TM gap above band 2 of a rectangular photonic crystal of square rods, with plane group pg

Light in the plane of an infinite crystal obeys −∇²E = (2πν)² εE, for the field perpendicular to the plane, where ν is 1 over the vacuum wavelength. The cell is spanned by perpendicular vectors of lengths 1 and 1.25. With centres in fractional coordinates, ε = 12 in squares of side 0.14 (parallel to the axes) centred at (0.15, 0.15) and (0.85, 0.65); ε = 12 in squares of side 0.1 (parallel to the axes) centred at (1/2, 0.35) and (1/2, 0.85); and ε = 1 elsewhere. Bound max ν₂(k) and min ν₃(k) over the Brillouin zone.

Bounds, including that on |k|, are rounded outwards (lower ones down, upper ones up). So are the percentages that bound gap/midgap, which come from the printed bounds on ν.

Wave vectors are listed in the reciprocal basis, so exp(2πi G·r) is periodic for integers G = (h, j), and |G|² = h² + 0.64j². The squares fill f = 2×0.14²/1.25 ≈ 0.03136 and 2×0.1²/1.25 ≈ 0.01600 of the cell. So ε has mean 1.521 and Fourier coefficients 11 × Σ f F S, where F is the product of sin x/x at x = π × side × each Cartesian component of G, and S is the mean of exp(−2πi G·r) over the centres. These are the first few, with each entry calculated from unrounded values:

G | G² | F | S | coefficient
(0, 1) | 0.64 | 0.979, 0.990 | 0, 0 | 0
(1, 0) | 1 | 0.968, 0.984 | 0.588, −1 | 0.023
(1, 1) | 1.64 | 0.948, 0.973 | −0.655 − 0.476i, 0 | −0.214 − 0.156i
(0, 2) | 2.56 | 0.919, 0.958 | −0.309 − 0.951i, −0.309 + 0.951i | −0.150 − 0.141i
(1, 2) | 3.56 | 0.890, 0.943 | −0.182 − 0.559i, 0.309 − 0.951i | −0.005 − 0.329i
(2, 0) | 4 | 0.876, 0.935 | −0.309, 1 | 0.071
(2, 1) | 4.64 | 0.858, 0.926 | −0.769 − 0.559i, 0 | −0.228 − 0.165i

Write [g] for a function's matrix in the kept plane waves. Ritz's method, with [ε], gives upper bounds. By Cauchy–Schwarz, multiplication by a positive g is at least the operator that is [1/g]⁻¹ on those waves and 0 on the rest. Apply that to g = c − ε, with a constant c > 12. The omitted waves then decouple and see ε = c. So replacing [ε] by c − [1/g]⁻¹ gives lower bounds, so long as each omitted wave has |k + G|² ≥ cν².

Symmetry and time reversal leave 1/4 of the zone, a quadrilateral with corners Γ = (0, 0), Y = (0, 1/2), X = (1/2, 0) and S = (1/2, 1/2). There |k| ≤ 0.6404, so c = (least omitted |G| − 0.6404)²/0.7², rounded down, serves up to ν = 0.7. Where a coarse search puts the edges:

waves | next G² | c | ν₂ at Γ | ν₃ at S | time
15 | 4 | 3.77 | ≤ 0.557, no lower bound | ≤ 0.559, no lower bound | 4 ms
47 | 11.56 | 15.5 | [0.448, 0.530] | [0.462, 0.549] | 13 ms
133 | 35.24 | 57.2 | [0.5143, 0.5216] | [0.5357, 0.5433] | 79 ms
353 | 89.96 | 159 | [0.5191, 0.5209] | [0.5406, 0.5420] | 0.8 s

With 353 waves, the symmetry points and corners have:

k | vacuum ν² | ν₂ | ν₃
Γ | 0, 16/25 (×2) | [0.519, 0.521] | [0.628, 0.631]
Y | 4/25 (×2), 29/25 (×4) | [0.315, 0.317] | [0.655, 0.658]
X | 1/4 (×2), 0.89 (×4) | [0.391, 0.393] | [0.592, 0.594]
S | 0.41 (×4) | [0.445, 0.447] | [0.540, 0.542]

The quadratic form is convex in k. So on a triangle, the top Ritz value in the centre's two lowest states is greatest at a corner, and bounds ν₂ from above. Five triangles give ν₂ ≤ 0.5697:

corners | its ν there
Γ, (0, 1/4), (1/4, 1/4) | 0.5501, 0.4590, 0.4786
Γ, X, (1/4, 1/4) | 0.5697, 0.4961, 0.4974
(0, 1/4), Y, (1/4, 1/4) | 0.4538, 0.3269, 0.4864
(1/4, 1/4), Y, S | 0.4851, 0.3308, 0.4938
(1/4, 1/4), X, S | 0.5286, 0.4254, 0.4888

For ν₃, take the lower-bound form, replace it by its tangent in k at the centre, and add a large penalty, of rank two, on its own two lowest states there. The least eigenvalue is then at most ν₃², and concave in k, so it's least at a corner. Five triangles give ν₃ ≥ 0.4855:

corners | its ν there
Γ, Y, (1/4, 1/4) | 0.5848, 0.6347, 0.5784
Γ, X, (1/4, 1/4) | 0.5973, 0.5093, 0.5725
(1/4, 1/4), Y, (1/4, 1/2) | 0.5765, 0.6460, 0.6088
(1/4, 1/4), (1/4, 1/2), S | 0.5816, 0.6035, 0.4964
(1/4, 1/4), X, S | 0.5425, 0.5671, 0.4855

Now bisect the worst cell repeatedly, each half keeping its parent's bound if that is better.

triangles | max ν₂ ≤ | min ν₃ ≥ | gap/midgap ≥ | time
2 + 2 | 0.6152 | 0.4279 | not proved | 0.7 s
5 + 5 | 0.5697 | 0.4855 | not proved | 2.2 s
20 + 20 | 0.5230 | 0.5354 | 2.3% | 9.6 s
80 + 80 | 0.5209 | 0.5378 | 3.1% | 36 s

So 0.5209 < ν < 0.5378 has no TM mode. Conversely ν₂ ≥ 0.5191 at Γ and ν₃ ≤ 0.5394 at (1/2, 7/16), which encloses both edges and limits the ratio to 3.9%. Before rounding, the cutoff's uncertainty in those two levels makes up 93% of the enclosures' combined width. Those two Ritz states hold 74% and 44% of their electric energy where ε = 12.

TE modes fill this gap: band 2 runs from below 0.385 at Y to above 0.699 at Γ.

With 147 waves and other sizes:

side | max ν₂ | min ν₃
0.11, 0.07 | [0.578, 0.594] | [0.578, 0.589]
0.13, 0.09 | [0.532, 0.544] | [0.546, 0.558]
0.15, 0.11 | [0.492, 0.502] | [0.513, 0.526]
0.17, 0.13 | [0.457, 0.467] | [0.481, 0.491]